Sharing the kinetic energy among the terms of a Coulomb, logarithmic and linear potential for bottomonium

In the continuum in three dimensions, H = −0.2∇² + V(r), in GeV and GeV⁻¹, for two quarks of mass 5, with V(r) = −0.25/r + 0.4 ln r + 0.1r. Bound the lowest level E for ℓ = 0, ℓ = 1 and ℓ = 3 by splitting H into three one-term problems. Errors, in brackets, are relative to the kinetic energy.

Bounds are rounded outwards (lower ones down, upper ones up), and the scaled levels ε are rounded down. Errors come from the printed numbers.

Give each term a share x of T = −0.2∇². The lowest level of a sum is at least the sum of the lowest levels, which by scaling are 0.3125ε/x for −0.25/r, 0.4[ε − ½ ln(2/x)] for 0.4 ln r and 0.2·0.5^(2/3) x^(1/3) ε for 0.1r. Each ε is the level for coefficients of unit size. It depends on λ, where the centrifugal term is (λ² − ¼)/r². For −1/r, ε = −1/(1 + 2λ)². Validated node counts bound ε from below in the other cases. The best shares make ⟨T⟩ equal in the pieces' own ground states. Next, λ²/r² can have its own shares y, so that a piece's kinetic part is proportional to x(−d²/dr² − 1/(4r²)) + yλ²/r², and its own λ is λ√(y/x). The best y make the pieces agree on ⟨1/r²⟩ too. Moments are uncertified, as is a piece's slack, which is its energy in the true state minus its lowest level. Errors are measured from the middle of the true level's interval.

For ℓ = 0, λ = 0.5, and the true level has 0.0910192 < E < 0.0910193, ⟨T⟩ ≈ 0.429 and ⟨1/r²⟩ ≈ 3.75. With ε = −0.25, 1.04433 and 2.3381, equal shares give −0.2344 + 0.0594 + 0.2043, or E ≥ 0.029 (14%), and ⟨T⟩ ≈ 0.703, 0.600 and 0.204. Shares 0.426, 0.465 and 0.109 give −0.18339 + 0.12596 + 0.14072, or E ≥ 0.0832 (1.8%), with ⟨T⟩ ≈ 0.430, 0.430 and 0.430, and ⟨1/r²⟩ ≈ 4.30, 3.50 and 3.11. With both kinds of share:
term | x | y | own λ | ε | level | ⟨1/r²⟩ | share of slack
−0.25/r | 0.33 | 0.5392 | 0.63913 | −0.192662 | −0.18245 | 3.80 | 55%
0.4 ln r | 0.53 | 0.389 | 0.42836 | 0.984356 | 0.12814 | 3.80 | 10%
0.1r | 0.14 | 0.0718 | 0.35807 | 2.17572 | 0.14234 | 3.80 | 35%
This sums to E ≥ 0.0880 (0.70%), so y removes 61% of the error. The radial function exp(−½r/b) has ⟨H⟩ ≈ 0.05/b² − 0.125/b + 0.369114 + 0.4 ln b + 0.3b. At b = 0.339 that is 0.4351 − 0.3687 − 0.0636 + 0.1017, so E ≤ 0.105 (3.3%). The radial function exp(−½(r/b)^1.3) has ⟨H⟩ ≈ 0.1177983/b² − 0.18941581/b + 0.18590915 + 0.4 ln b + 0.1833939b. At b = 0.524 that is 0.4290189 − 0.3614806 − 0.0725963 + 0.0960984, so E ≤ 0.091041 (0.0051%).

For ℓ = 1, λ = 1.5, and the true level has 0.5725706 < E < 0.5725707, ⟨T⟩ ≈ 0.372 and ⟨1/r²⟩ ≈ 0.561. With ε = −0.0625, 1.64114 and 3.36125, equal shares give −0.0586 + 0.2981 + 0.2936, or E ≥ 0.533 (11%), and ⟨T⟩ ≈ 0.176, 0.600 and 0.294. Shares 0.229, 0.537 and 0.234 give −0.08529 + 0.39348 + 0.26097, or E ≥ 0.5691 (0.93%), with ⟨T⟩ ≈ 0.372, 0.372 and 0.372, and ⟨1/r²⟩ ≈ 0.621, 0.559 and 0.521. With both kinds of share:
term | x | y | own λ | ε | level | ⟨1/r²⟩
−0.25/r | 0.14 | 0.268 | 2.0754 | −0.0376932 | −0.084137 | 0.562
0.4 ln r | 0.55 | 0.532 | 1.4753 | 1.62992 | 0.393771 | 0.561
0.1r | 0.31 | 0.2 | 1.2048 | 3.07708 | 0.262383 | 0.562
This sums to E ≥ 0.57201 (0.15%), so y removes 84% of the error. The radial function r exp(−½(r/b)^1.4) has ⟨H⟩ ≈ 0.19606056/b² − 0.1222761/b + 0.3218519 + 0.4 ln b + 0.2414106b. At b = 0.726 that is 0.3719778 − 0.1684244 + 0.1937698 + 0.1752641, so E ≤ 0.572588 (0.0047%).

For ℓ = 3, λ = 3.5, and the true level has 1.05850755 < E < 1.05850756, ⟨T⟩ ≈ 0.399 and ⟨1/r²⟩ ≈ 0.134. With ε = −0.015625, 2.28414 and 5.05092, equal shares give −0.0146 + 0.5553 + 0.4412, or E ≥ 0.981 (19%), and ⟨T⟩ ≈ 0.0439, 0.600 and 0.441. Shares 0.111, 0.501 and 0.388 give −0.04399 + 0.63680 + 0.46415, or E ≥ 1.0569 (0.40%), with ⟨T⟩ ≈ 0.396, 0.399 and 0.399, and ⟨1/r²⟩ ≈ 0.142, 0.135 and 0.130. With both kinds of share:
term | x | y | own λ | ε | level | ⟨1/r²⟩
−0.25/r | 0.053 | 0.122 | 5.3102 | −0.00740559 | −0.043665 | 0.134
0.4 ln r | 0.46 | 0.511 | 3.6889 | 2.328 | 0.637265 | 0.134
0.1r | 0.487 | 0.367 | 3.0383 | 4.68885 | 0.464786 | 0.134
This sums to E ≥ 1.05838 (0.032%), so y removes 92% of the error. The radial function r³ exp(−½(r/b)^1.5) has ⟨H⟩ ≈ 0.36472024/b² − 0.08360199/b + 0.454964712 + 0.4 ln b + 0.32419577b. At b = 0.956 that is 0.39906541 − 0.08744978 + 0.43696577 + 0.30993116, so E ≤ 1.0585126 (0.0013%).